Consistent marginals for the cluster–Ising chain in a field

Each site n ∈ ℤ has a spin ½, with Pauli matrices Xₙ, Yₙ, Zₙ, and

H = Σₙ [−XₙZₙ₊₁Xₙ₊₂ − 0.5 XₙXₙ₊₁ − 1.5 Zₙ].

Bound the ground-state energy per site, e, by requiring a cluster's density matrix to look translation invariant.

Gaps and percentages come from the printed, rounded numbers, unless stated otherwise.

On sites 1…5, sharing each term equally among its copies gives

K = −(1/3) (X₁Z₂X₃ + X₂Z₃X₄ + X₃Z₄X₅) − (1/8) (X₁X₂ + X₂X₃ + X₃X₄ + X₄X₅) − (3/10) (Z₁ + Z₂ + Z₃ + Z₄ + Z₅),

whose translates add up to H. The sectors of K begin at −1.83555 for even parity of the number of steps down from all spins up and −1.671 for odd. So e ≥ −1.8356 (bounds are verified and rounded outwards). Averaged over translations, the true state has the same reduced density matrix (marginal) on sites 1…4 and on 2…5, and minimizing ⟨K⟩ under that condition raises the bound to −1.7893. To see what matters, each row below requires one more operator to have the same mean on all its copies in the cluster. Each was picked for its gain and simplicity, from up to 13 tried at that step.

operator | copies' means in the previous optimal density matrix | e ≥ | part of the full gain so far | lost if only this row is dropped (from unrounded values)
ZₙZₙ₊₂ | 0.77, 0.91, 0.77 | −1.8163 | 42% | 52%
ZₙZₙ₊₁ | 0.674, 0.595, 0.595, 0.674 | −1.8012 | 74% | 0.6%
Zₙ | 0.810, 0.757, 0.791, 0.757, 0.810 | −1.7982 | 81% | 24%
XₙXₙ₊₁ | 0.326, 0.268, 0.268, 0.326 | −1.7899 | 99% | 18%

The multipliers of these conditions add terms that cancel between translates. Rounded, they give the certificate

K′ = −0.33 X₁Z₂X₃ − 0.34 X₂Z₃X₄ − 0.33 X₃Z₄X₅ − 0.25 X₂X₃ − 0.25 X₃X₄ + 0.01 Z₁ − 0.36 Z₂ − 0.8 Z₃ − 0.36 Z₄ + 0.01 Z₅ − 0.11 Z₁Z₃ + 0.22 Z₂Z₄ − 0.11 Z₃Z₅ − 0.03 Z₁Z₂ + 0.03 Z₂Z₃ + 0.03 Z₃Z₄ − 0.03 Z₄Z₅.

The sectors of K′ begin at −1.79041 for even parity and −1.785 for odd. So e ≥ −1.7905. The last row's −1.7899 uses the multipliers before rounding, and the full −1.7893 uses all the conditions, in separate certificates.

Matrix-product states of bond dimension χ give e ≤ −1.722 (χ = 2), −1.739 (χ = 4) and −1.740 (χ = 8 to 32). The best product state found has −1.6722, so the correlation energy is about 0.0678. The table's three lower bounds impose no condition, equal means for the terms of H, and equal marginals. The gap from the third to −1.740 is given relative to the correlation energy.

cluster | states | no condition | terms of H | marginals | gap | time
1, 2, 3 | 8 | −1.976 | −1.871 | −1.871 | 193% | 0.03 s
1…4 | 16 | −1.870 | −1.869 | −1.869 | 190% | 0.03 s
1…5 | 32 | −1.8356 | −1.793 | −1.7893 | 73% | 0.04 s
1…6 | 64 | −1.816 | −1.789 | −1.788 | 71% | 0.08 s
1…7 | 128 | −1.803 | −1.771 | −1.766 | 38% | 0.7 s

Hence −1.766 ≤ e ≤ −1.740. The lower bound comes from the marginals on sites 1…7, by a separate certificate that is not printed. On sites 1…7, operators outside H close 16% of the gap left at −1.771.

uncertified mean | optimum on 5 spins | on 7 | trial state
XₙZₙ₊₁Xₙ₊₂ | 0.461 | 0.438 | 0.424
XₙXₙ₊₁ | 0.289 | 0.297 | 0.298
Zₙ | 0.789 | 0.786 | 0.779
ZₙZₙ₊₂ | 0.752 | 0.724 | 0.693
ZₙZₙ₊₁ | 0.629 | 0.619 | 0.601

The optimum has entropy 0.37 bits on sites 1…5 but 0.81 on 1…4, a drop that no translation-invariant state can have. On 1…7 the drop is 0.45 bits.

With coefficient g on O = Zₙ, equal marginals within sites 1…6 and freshly optimized trial states with χ ≤ 16 give:

g | e ≥ | e ≤ | product state | gap | ⟨O⟩ at the optimum | in the trial state
−0.375 | −1.134 | −1.115 | −0.939 | 11% | 0.313 | 0.253
−0.75 | −1.291 | −1.265 | −1.155 | 24% | 0.514 | 0.507
−1.5 | −1.788 | −1.740 | −1.6722 | 71% | 0.784 | 0.778
−2.25 | −2.428 | −2.398 | −2.292 | 28% | 0.905 | 0.927
−3 | −3.126 | −3.109 | −3.000 | 16% | 0.950 | 0.961